Choosing moments to bound the energy of a C₉H₉ cation with one triangle in the Pariser–Parr–Pople model

The neutral parent is C₉H₉, with the SMILES [CH2]C(=C)C=C1C(=C)C1=C. Its nine carbons, numbered in that order, have one π orbital each, and the nine bonds are 1–2–3, 4–5–6–7, 8–9, 2–4, 5–8 and 6–8. The Hamiltonian is H = −t Σ hᵢⱼ + U Σ nᵢ↑nᵢ↓ + Σ Vᵢⱼ(nᵢ − 1)(nⱼ − 1), where hᵢⱼ = Σσ (c†ᵢσ cⱼσ + h.c.) hops along a bond. Here t = 2.4 eV and U = 11.13 eV. The geometry is idealized as flat, with bonds of 1.4 Å, regular rings, radial bonds from the rings and 120° angles in the chains; 1–2–4–5 and 2–4–5–8 are trans. The last sum has each pair of atoms once. At r Å apart, Vᵢⱼ is the Mataga–Nishimoto form U/(1 + Ur/14.4) rounded to 0.01 eV, which at the shortest distances gives 5.35 eV at 1.40 Å, 3.87 eV at 2.425 Å and 3.60 eV at 2.705 Å.

E₀ is the lowest energy of this finite lattice model with eight π electrons. Which of nine families of constraints raise a lower bound on it most?

Bounds are rounded outwards (lower ones down, upper ones up), and in the table of candidates, shares between 1.5% and 2% are rounded down. Unless stated otherwise, gaps and percentages come from the printed numbers.

The Hückel levels are −5.889, −4.127, −1.483, −1.188, 0, 0.870, 3.243, 3.883 and 4.691 eV, so eight free electrons close a shell below a gap of 1.188 eV, at a total of −25.37 eV. With the interaction, the best determinant found, with Sᶻ = 1, gives E₀ ≤ −16.081 eV, and a Lanczos vector of spin 1 over 15,876 determinants gives E₀ ≤ −17.288 eV. Their difference, 1.207 eV, serves as the correlation energy.

A ground state makes the matrix ⟨A†B⟩ positive semidefinite for A, B in any list of operators, and has ⟨A†(Σnᵢ − 8)⟩ = 0, so the least ⟨H⟩ under these conditions is a lower bound. The first list has 1, cᵢσ, nᵢ, nᵢ↑nᵢ↓, cᵢ↑cᵢ↓, the spins Sᵢ and their adjoints. Averaging over spin rotations leaves 270 unknown moments, and the bound is −25.630 eV. No state has the optimal moments found. They make atom 4 empty, single and double with probabilities p₀ = 0.012, p₁ = 0.988 and p₂ = 0.000, for which Cauchy–Schwarz limits √(⟨h₂₄⟩² + ⟨h₄₅⟩²) to √(8p₁)(√p₀ + √p₂) = 0.31, yet they have √(0.897² + 1.482²) = 1.73.

At atom 2 the equations of motion are
  [c₂↑, H] = −2.4c₁↑ − 2.4c₃↑ − 2.4c₄↑ + 11.13n₂↓c₂↑ + φc₂↑,
  [n₂↓c₂↑, H] = 11.13n₂↓c₂↑ + φn₂↓c₂↑ − 2.4(n₂↓c₁↑ − S⁻₂c₁↓ + c†₁↓c₂↑c₂↓) − 2.4(n₂↓c₃↑ − S⁻₂c₃↓ + c†₃↓c₂↑c₂↓) − 2.4(n₂↓c₄↑ − S⁻₂c₄↓ + c†₄↓c₂↑c₂↓),
where φ = 5.35(n₁ − 1) + 5.35(n₃ − 1) + 5.35(n₄ − 1) + 3.87(n₅ − 1) + … is the potential of the other atoms.
They suggest some of these nine candidates, each taken together with adjoints, spin-rotated images and i ↔ j:
- Hubbard operators: nᵢ↓cᵢ↑ on the 9 atoms
- hops: Σσ c†ᵢσ cⱼσ on the 9 bonds
- triplet pairs: cᵢ↑cⱼ↑ on the 9 bonds
- spin-dressed electrons: Sᶻᵢcⱼ↑ + S⁻ᵢcⱼ↓ on the 9 bonds
- charge-dressed electrons: nᵢcⱼ↑ on the 9 bonds
- electron triples: cᵢ↑cᵢ↓cⱼ↑ on the 9 bonds
- distant charge dressings: nᵢcₖ↑ on the 10 pairs i, k two bonds apart
- two-site density matrices: ρ ⪰ 0 on the 9 bonds
- stationarity conditions: ⟨[H, A†B]⟩ = 0, true of any eigenstate, for A and B of the form cᵢ↑ or nᵢ↓cᵢ↑

Each round tries every candidate left. The table gives the share of the remaining gap that it closes, and the best is kept. A row ends when its family is kept. We stop after six rounds. Figures for sets whose bounds aren't printed use unrounded values.

candidate | round 1 | round 2 | round 3 | round 4 | round 5 | round 6
Hubbard operators | 58%
hops | 32% | 15% | 4% | 16% | 7%
triplet pairs | 0% | 0% | 0% | 0% | 0% | 0%
spin-dressed electrons | 0% | 32% | 45%
charge-dressed electrons | 32% | 33%
electron triples | 0.2% | 25% | 11% | 1% | 1.8% | 2%
distant charge dressings | 1% | 21% | 20% | 29%
two-site density matrices | 32% | 26% | 12% | 1% | 1.8% | 6%
stationarity conditions | 0% | 0% | 0% | 0% | 0.3% | 0.4%

round | added | moments | largest block | seconds for the kept set | E₀ ≥ | gap/correlation energy
1 | Hubbard operators | 378 | 18 | 0.1 | −20.795 | 291%
2 | charge-dressed electrons | 753 | 36 | 0.8 | −19.655 | 196%
3 | spin-dressed electrons | 1321 | 54 | 3.3 | −18.594 | 108%
4 | distant charge dressings | 2143 | 74 | 12 | −18.214 | 77%
5 | hops | 2262 | 74 | 11 | −18.153 | 72%
6 | two-site density matrices | 2262 | 74 | 13 | −18.101 | 67%

The spin-dressed electrons work together with the Hubbard operators: they raise the bound by under 0.001 eV in round 1, but by 1.135 eV in round 2. Once the Hubbard operators are in, the gain from hops falls from 2.700 eV to 0.521 eV. Leaving one family out of the final set multiplies its gap by 1.53 (Hubbard operators), 1.46 (charge-dressed electrons), 2.1 (spin-dressed electrons), 1.18 (distant charge dressings), 1.12 (hops) and 1.06 (two-site density matrices).

Here are some uncertified moments of the optima found, beside the trial state's. Spin correlations are left out where the energy needn't fix them yet.

moment | round 1 | round 2 | round 6 | trial state
⟨n₁⟩ | 0.892 | 0.871 | 0.850 | 0.918
⟨n₂⟩ | 0.904 | 0.912 | 0.909 | 0.945
⟨n₃⟩ | 0.903 | 0.909 | 0.876 | 0.939
⟨n₄⟩ | 0.908 | 0.911 | 0.945 | 0.874
⟨n₅⟩ | 0.880 | 0.857 | 0.859 | 0.741
⟨n₁↑n₁↓⟩ | 0.025 | 0.032 | 0.037 | 0.048
⟨n₂↑n₂↓⟩ | 0.162 | 0.150 | 0.145 | 0.161
⟨n₃↑n₃↓⟩ | 0.029 | 0.035 | 0.042 | 0.055
⟨n₄↑n₄↓⟩ | 0.078 | 0.078 | 0.114 | 0.105
⟨n₅↑n₅↓⟩ | 0.108 | 0.100 | 0.113 | 0.096
⟨h₁₂⟩ | 1.162 | 1.171 | 1.115 | 1.031
⟨h₂₃⟩ | 1.180 | 1.149 | 1.086 | 1.016
⟨h₂₄⟩ | 0.924 | 0.904 | 0.935 | 1.033
⟨h₄₅⟩ | 1.185 | 1.134 | 1.162 | 0.981
⟨h₅₆⟩ | 0.883 | 0.887 | 0.831 | 0.943
⟨S₁·S₂⟩ | – | – | −0.234 | −0.215
⟨S₂·S₃⟩ | – | – | −0.227 | −0.212
⟨S₂·S₄⟩ | – | – | −0.166 | −0.174
⟨S₄·S₅⟩ | – | – | −0.241 | −0.109

The mean occupations per one-electron orbital, each rounded on its own, are:

level | round 1 | round 2 | round 6 | trial state
−5.889 | 1.978 | 1.966 | 1.948 | 1.952
−4.127 | 1.939 | 1.924 | 1.891 | 1.905
−1.483 | 1.546 | 1.522 | 1.536 | 1.694
−1.188 | 1.442 | 1.407 | 1.467 | 1.001
0.000 | 0.812 | 0.810 | 0.733 | 1.000
0.870 | 0.227 | 0.286 | 0.251 | 0.277
3.243 | 0.037 | 0.038 | 0.056 | 0.067
3.883 | 0.014 | 0.027 | 0.067 | 0.055
4.691 | 0.004 | 0.020 | 0.051 | 0.048

With the multipliers checked in interval arithmetic, the families kept give −18.101 ≤ E₀ ≤ −17.288 eV. For the plain Hubbard model on the same graph, in units of t, here is the bracket with the first list and Hubbard operators, and the share of it that one more family closes.

model | Hubbard, U = 1t | Hubbard, U = 2t | Hubbard, U = 4t
E₀ ≤ | −8.889 | −7.579 | −6.034
E₀ ≥ | −9.111 | −8.257 | −7.115
hops | 0% | 0% | 0%
triplet pairs | 0% | 0% | 0%
spin-dressed electrons | 77% | 62% | 58%
charge-dressed electrons | 34% | 18% | 19%
electron triples | 0% | 0% | 0%
distant charge dressings | 17% | 11% | 9%
two-site density matrices | 19% | 15% | 18%
stationarity conditions | 2% | 0.5% | 1%